Is there a gap in a qutrit chain with the moves 11 ↔ 20 and 12 ↔ 21?

Each site of an infinite chain has the states |0⟩, |1⟩, |2⟩, and H = Σhᵢ, where hᵢ acts on 2 consecutive sites as P₁ + 2P₂ + (1/2)P₃, with orthogonal projectors on
P₁: |11⟩ + 2|20⟩
P₂: 3|12⟩ − 2|21⟩
P₃: |10⟩
Bound Δ, the infimum of the positive spectrum over all finite defects and domain walls between zero-energy states.

All bounds are rounded outwards (lower ones down, upper ones up). The percentage width comes from the printed bounds, as does the percentage after “at least”, which is rounded down.

The moves conserve the count N(1) + 2N(2). Up to period 3, the repeating patterns on which no term acts are 0 and 2.

Upper bounds. H maps a finite defect in such patterns only to other shapes and positions of it, and any positive level among these is at least Δ (z is the Bloch phase per step, tried at ±1). A search of hundreds of defects for low levels gave these examples:
- …000 1 000… cannot move. On it H = 1/2.
- …000 2 000… and …000 11 000… form a closed class, which stays in place. On it 10H = [[8,4], [4,7]]. Here the lowest level is (15 − √65)/20 ≤ 0.3469.
- …222 1 222… only hops, in steps of 1. On it 13H = 26 − 12z − 12z⁻¹. At z = 1 this is 2/13.

On 3 sites, h₁+h₂ splits the strings on which it acts into connected classes:
010 (and 3 more with this spectrum): 1/2
011 020: [[1,2], [2,4]]/5, eigenvalues 0, 1
012 021: [[18,−12], [−12,8]]/13, eigenvalues 0, 2
110 200: [[7,4], [4,8]]/10, characteristic polynomial 10x² − 15x + 4, eigenvalues (15 − √65)/20, (15 + √65)/20
111 120 201 210: [[52,52,52,0], [52,284,0,−120], [52,0,104,0], [0,−120,0,145]]/130, characteristic polynomial 650x⁴ − 2925x³ + 3604x² − 1380x + 72, eigenvalues 0.0616, 0.618, 1.05, 2.77
112 121 202 211 220: [[103,−60,26,0,0], [−60,130,0,−60,0], [26,0,52,0,0], [0,−60,0,53,26], [0,0,0,26,52]]/65, characteristic polynomial x(4225x⁴ − 25350x³ + 49635x² − 38430x + 10064), eigenvalues 0, 0.581, 0.916, 1.48, 3.02
122 212 221: [[18,−12,0], [−12,26,−12], [0,−12,8]]/13, eigenvalues 0, 14/13, 38/13

Lower bounds. Let εₘ be the least nonzero level of m consecutive terms with open ends. Terms more than 1 apart commute, so their products are ≥ 0, and ‖h‖ ≤ 2. Squaring the block and adding its translates, as Knabe did, then gives Δ ≥ (mεₘ − 2)/(m − 1), which no length below makes positive. More flexibly, a semidefinite program makes Σᵢⱼhᵢhⱼ/(m − |i − j|) − γΣhᵢ/m + Y⊗1 − 1⊗Y ≥ 0 on the block, where Y acts on the excited states of m − 1 terms, within each class of strings that they connect. Over all translates Y cancels and only distant products are missing, so H² ≥ γH and Δ ≥ γ.
m | largest matrix | εₘ ≥ | in the class of | unknowns in Y | γ | seconds
2 | 5 | 0.0615 | 111 | 3 | fails (≈ −0.58) | 0.01
3 | 12 | 0.0446 | 1112 | 32 | 0.143 | 0.07
4 | 30 | 0.0379 | 11122 | 227 | 0.153846 | 0.2
5 | 76 | 0.0351 | 111222 | – | not run | 0.06
6 | 196 | 0.0338 | 1112222 | – | not run | 0.2

What mattered at m = 4. Each version of that inequality is limited by a worst block state (uncertified), whose products at distance 0, 1, … add up to about the best γ, in units of its energy. With Y = 0 it has 3, 14, 37, 46% of its energy on successive terms, whereas Y forces equal shares.
version | % of its energy in the leading parts of h | products by distance | γ
Y = 0 | P₂: 47, P₁: 28, P₃: 25 | 1.344, −1.737, 0.062, 0.004 | none
no products beyond distance 1 | P₂: 57, P₃: 23, P₁: 20 | 1.4521, −1.4135 | 0.0385
full | P₂: 100 | 2.000, −1.846, ≈0, ≈0 | 0.153846

So 0.153846 ≤ Δ ≤ 2/13, a width of under 0.001% of the upper bound. The level ε₆ ≤ 0.0339, with <1, 1, 2, 9, 31, 57% of its energy on successive terms, lies at least 77% below Δ: the ends put it inside the bulk gap.